Closed-walk bounds for the Γ-matrix Kitaev model on the J₁–J₂ Lieb lattice, K = (3, 1)

Eight-level systems, each with seven anticommuting Hermitian matrices Γ that square to 1, sit on the infinite J₁–J₂ Lieb lattice. Its 2D cell has three sites (A1, A2, B), and B(0,1) is B shifted by (0,1) cells. Each cell's eight bonds form two symmetry classes:
class 1, K₁ = 3: A1–B, A1–B(0,1), A2–B, A2–B(1,0) (first neighbours, making a connected net)
class 2, K₂ = 1: A1–A2, A1–A2(−1,0), A1–A2(0,1), A1–A2(−1,1) (second neighbours, making a connected net)
A site uses a different Γ for each of its bonds in H = Σ K ΓᵢΓⱼ. Bound the ground-state energy per site, e, without assuming a flux sector.

Bounds are rounded outwards (lower ones down, upper ones up), and any percentage after “over” down. Gaps come from the printed bounds.

Kitaev's mapping turns H into free Majorana fermions with conserved bond signs uᵢⱼ = −uⱼᵢ = ±1. For the best signs, e = −⟨|ε|⟩/2, averaged over the eigenvalues ε of Mᵢⱼ = iKuᵢⱼ. Row sums show |ε| ≤ 12. The moments μₙ = ⟨εⁿ⟩ count closed walks, and odd loops cancel against their reverses. Let w₁, w₂, w₃, w₄, w₅, w₆, w₇ be the mean product of iu around these loops, from −1 (π flux) to 1:
w₁: A1–A2–B–A2(−1,0), four squares a cell
w₂: A1–A2(0,1)–A1(0,1)–A2(−1,1), one square a cell
w₃: A1–A2–A1(1,0)–A2(0,1), one square a cell
w₄: A1–B–A2–B(1,0)–A1(1,0)–A2(0,1), four hexagons a cell
w₅: A1–B–A2–A1(1,0)–B(1,1)–A2(0,1), two hexagons a cell
w₆: A1–A2(−1,0)–B–A2–A1(1,0)–A2(0,1), eight hexagons a cell
w₇: A1–A2–A1(1,−1)–A2(1,0)–A1(1,0)–A2(0,1), four hexagons a cell
With ΣK² = 22 at A1 and 36 at B,
  μ₂ = 80/3
  μ₄ = 3872/3 + 96w₁ + (8/3)w₂ + (8/3)w₃
  μ₆ = 214520/3 + 10512w₁ + 336w₂ + 336w₃ + 1296w₄ + 648w₅ + 288w₆ + 16w₇
  μ₈ = 4237184 + 943296w₁ + 34368w₂ + 33504w₃ + 207360w₄ + 103680w₅ + 44544w₆ + (8128/3)w₇ + (548560/3)v
where −1 ≤ v ≤ 1 averages the 189 further loops a cell that 8 steps can trace.

Cauchy–Schwarz gives e ≥ −√μ₂/2 ≥ −2.5820. An even polynomial that touches t = |ε| from above at 3 and 7 uses more:
  53361 + 9223t² − 137t⁴ + t⁶ − 42000t = (t − 3)²(t − 7)²(121 + 20t + t²) ≥ 0.
Averaging gives 42000⟨|ε|⟩ ≤ 193993 − 2640w₁ − (88/3)w₂ − (88/3)w₃ + 1296w₄ + 648w₅ + 288w₆ + 16w₇, which is at most 596819/3, at w₁ = −1, w₂ = −1, w₃ = −1, w₄ = 1, w₅ = 1, w₆ = 1 and w₇ = 1. So e ≥ −596819/252000 > −2.3684.

For a trial sector, take u = 1 along each bond as listed, but −1 on A1–B(0,1), A2–B, A2(0,1)–B(0,1), A1(0,1)–A2(0,2) and A1(0,1)–A2(−1,2), repeated by (1,1) and (1,−1). Then w₁ = −1, w₂ = 1, w₃ = −1, w₄ = 1, w₅ = 1, w₆ = 1 and w₇ = −1, and this sector has μ₄ = 3584/3 and μ₆ = 189632/3. Hölder's inequality gives e ≤ −√(μ₂³/μ₄)/2 ≤ −1.9920, and polynomials under |ε| of degree 8 and 60 give −2.2647 and −2.3399. An uncertified band sum is −2.3399.

Any even polynomial above |ε| on [0, 12] bounds e from below once every loop is given its worst flux. A linear program picks one of each degree, and Sturm's theorem checks it. The last two columns describe the uncertified optimum, and like the gap they use the loop relations.
degree | loop types | e ≥ | with loop relations | relative gap to −2.3399 | touches at t | w₁, w₂, w₃, w₄
2 | 0 | −2.5820 | −2.5820 | 10% | 5.2 | –
4 | 3 | −2.4982 | −2.4972 | 6.7% | 4.7, 12.0 | −1, 1, −1
6 | 7 | −2.3635 | −2.3619 | 0.94% | 3.1, 7.4 | −1, 1, −1, 1
8 | 44 | −2.3635 | −2.3584 | 0.79% | 3.1, 7.4, 12.0 | −1, 1, −1, 1
10 | 250 | −2.3635 | −2.3430 | 0.13% | 2.5, 4.7, 7.6 | −1, 1, −1, 1
Two loops of type 1 merge into one of type 2, whose sign is their product. That relation requires −2w₁ − w₂ ≤ 1. Without the relations, the optimum at degree 4 has w₁ = −1 and w₂ = −1, which makes the left side 3.

The best lower bound is the table's entry for degree 10 with loop relations, from a separate polynomial that isn't printed. So −2.3430 ≤ e ≤ −2.3399. At degree 10 with the loop relations, w₁ ≥ −0.91 would force e ≥ −2.3394, so over 95% of those squares have π flux; and w₂ ≤ 0.85 would force e ≥ −2.3397, so over 92% of those squares have zero flux; and w₃ ≥ −0.8 would force e ≥ −2.3397, so over 90% of those squares have π flux. Only w₁, w₂ and w₃ were tested in this way.